Do 5fπ and 6hσ cross in NeLi¹²⁺?

An electron in ℝ³ has H = −½Δ − 10/r_A − 3/r_B in atomic units, with A and B fixed R apart. In ξ = (r_A+r_B)/R and η = (r_B−r_A)/R, the level 5fπ has axial angular momentum m = 1, one node in ξ and 2 nodes in η, and 6hσ has m = 0, no node in ξ and 5 nodes in η (the names are those of the united atom). Are their energies E(R) ever equal?

Bounds are rounded outwards (lower ones down, upper ones up). The column "apart by at least" and the percentage come from the printed bounds.

5fπ starts from charge 13's 5f as −169/50 − 0.1931R². 3pπ, 4dπ and 5fπ never cross, so at large R they end at −50/9 (n = 3 on A), −25/8 (n = 4 on A) and −2 (n = 5 on A), 5fπ with parabolic numbers n₁ = 1, n₂ = 2. There it is about −2 − 3/R − 9/(4R²).
6hσ starts from charge 13's 6h as −169/72 − 0.03648R². The levels 1sσ, 2pσ, … differ only in η nodes and never cross. At large R the first 5 go to A's n = 1 to 4 and B's n = 1, so 6hσ ends at −2 on A, with n = 5 and parabolic numbers n₁ = 0, n₂ = 4. There it is about −2 − 3/R − 9/R².
These series put 5fπ lower at small R and 6hσ lower at large R.

With E = −2p²/R², 2r_Ar_B(H−E) is the sum of X = −∂(ξ²−1)∂ + m²/(ξ²−1) + p²(ξ²−1) − 13Rξ on ξ > 1 and Y = −∂(1−η²)∂ + m²/(1−η²) + p²(1−η²) − 7Rη on |η| < 1. 5fπ pairs X's second eigenvalue α with Y's third β, and 6hσ the lowest with the sixth. As α + β grows with p and vanishes at the level, a level is above a trial energy exactly when its α + β > 0 there. On Laguerre and Legendre series, X and Y are diagonal plus a sum of squares. Dropping the squares beyond a cut gives exact floors under α and β, and zeroing the coefficients beyond it gives ceilings.
At R = 2.5 and p = 3, 5fπ has α ≤ −22 and β ≤ 20, so α + β ≤ −2; 6hσ has α ≥ −34.4 and β ≥ 35.7, so α + β ≥ 1.3. So 5fπ < −2(3/2.5)² < 6hσ.
At R = 4 and p = 5, 5fπ has α ≥ −26 and β ≥ 30, so α + β ≥ 4; 6hσ has α ≤ −47 and β ≤ 46, so α + β ≤ −1. So 6hσ < −2(5/4)² < 5fπ.
Hence they cross between 2.5 and 4. At 4, cuts at N Laguerre and L Legendre terms give:
N | L | 6hσ | 5fπ | apart by at least | time
3 | 7 | [−4.76, −2.83] | [−3.02, −2.77] | overlap | 10 ms
3 | 9 | [−3.61, −3.28] | [−2.85, −2.80] | 0.43 | 10 ms
4 | 11 | [−3.379, −3.357] | [−2.812, −2.810] | 0.545 | 10 ms

Bisecting [2.5, 4], with cuts that enclose each level to 1/30 of their difference before rounding:
R | 5fπ | 6hσ | lower | N, L (each the larger of the two levels')
3 | [−3.07, −3.06] | [−2.96, −2.94] | 5fπ | 4, 11
3.5 | [−2.93, −2.92] | [−3.21, −3.20] | 6hσ | 4, 12
3.2 | [−3.006, −3.003] | [−3.059, −3.058] | 6hσ | 4, 12
3.1 | [−3.033, −3.032] | [−3.005, −3.004] | 5fπ | 4, 12
3.15 | [−3.019, −3.017] | [−3.032, −3.031] | 6hσ | 4, 12
3.12 | [−3.027, −3.026] | [−3.016, −3.015] | 5fπ | 4, 12
3.14 | [−3.0208, −3.0206] | [−3.0263, −3.0261] | 6hσ | 5, 13
3.13 | [−3.0236, −3.0234] | [−3.0208, −3.0207] | 5fπ | 5, 13
A crossing lies in [3.13, 3.14], a range of 0.32%. The product RE falls as R grows, by the virial theorem, so the energy there is between 3.14×(−3.0207)/3.13 ≥ −3.031 and 3.13×(−3.0234)/3.14 ≤ −3.013, using long cuts for 5fπ's floor at 3.14 and its ceiling at 3.13.

There, uncertified, 5fπ has kinetic energy 2.13, ⟨ξ⟩ = 1.62 and ⟨η⟩ = 0.002 in its eigenfunctions of X and Y, and 6hσ has 4.72, 1.32 and −0.17, so the slopes differ by 2.59/3.13 ≈ 0.83.

Since RE falls, on a stretch [x, y] the difference 5fπ − 6hσ is at least (y × 5fπ's floor at y − x × 6hσ's ceiling at x)/y:
on [6.5, 8], (6.5×3.02 − 8×2.4)/8 ≥ 0.0537;
on [5.4, 6.5], (5.4×3.3 − 6.5×2.5)/6.5 ≥ 0.241;
on [4.56, 5.4], (4.56×3.4 − 5.4×2.6)/5.4 ≥ 0.271;
on [4, 4.56], (4×3.36 − 4.56×2.71)/4.56 ≥ 0.237.
That excludes a crossing from 4 to 8.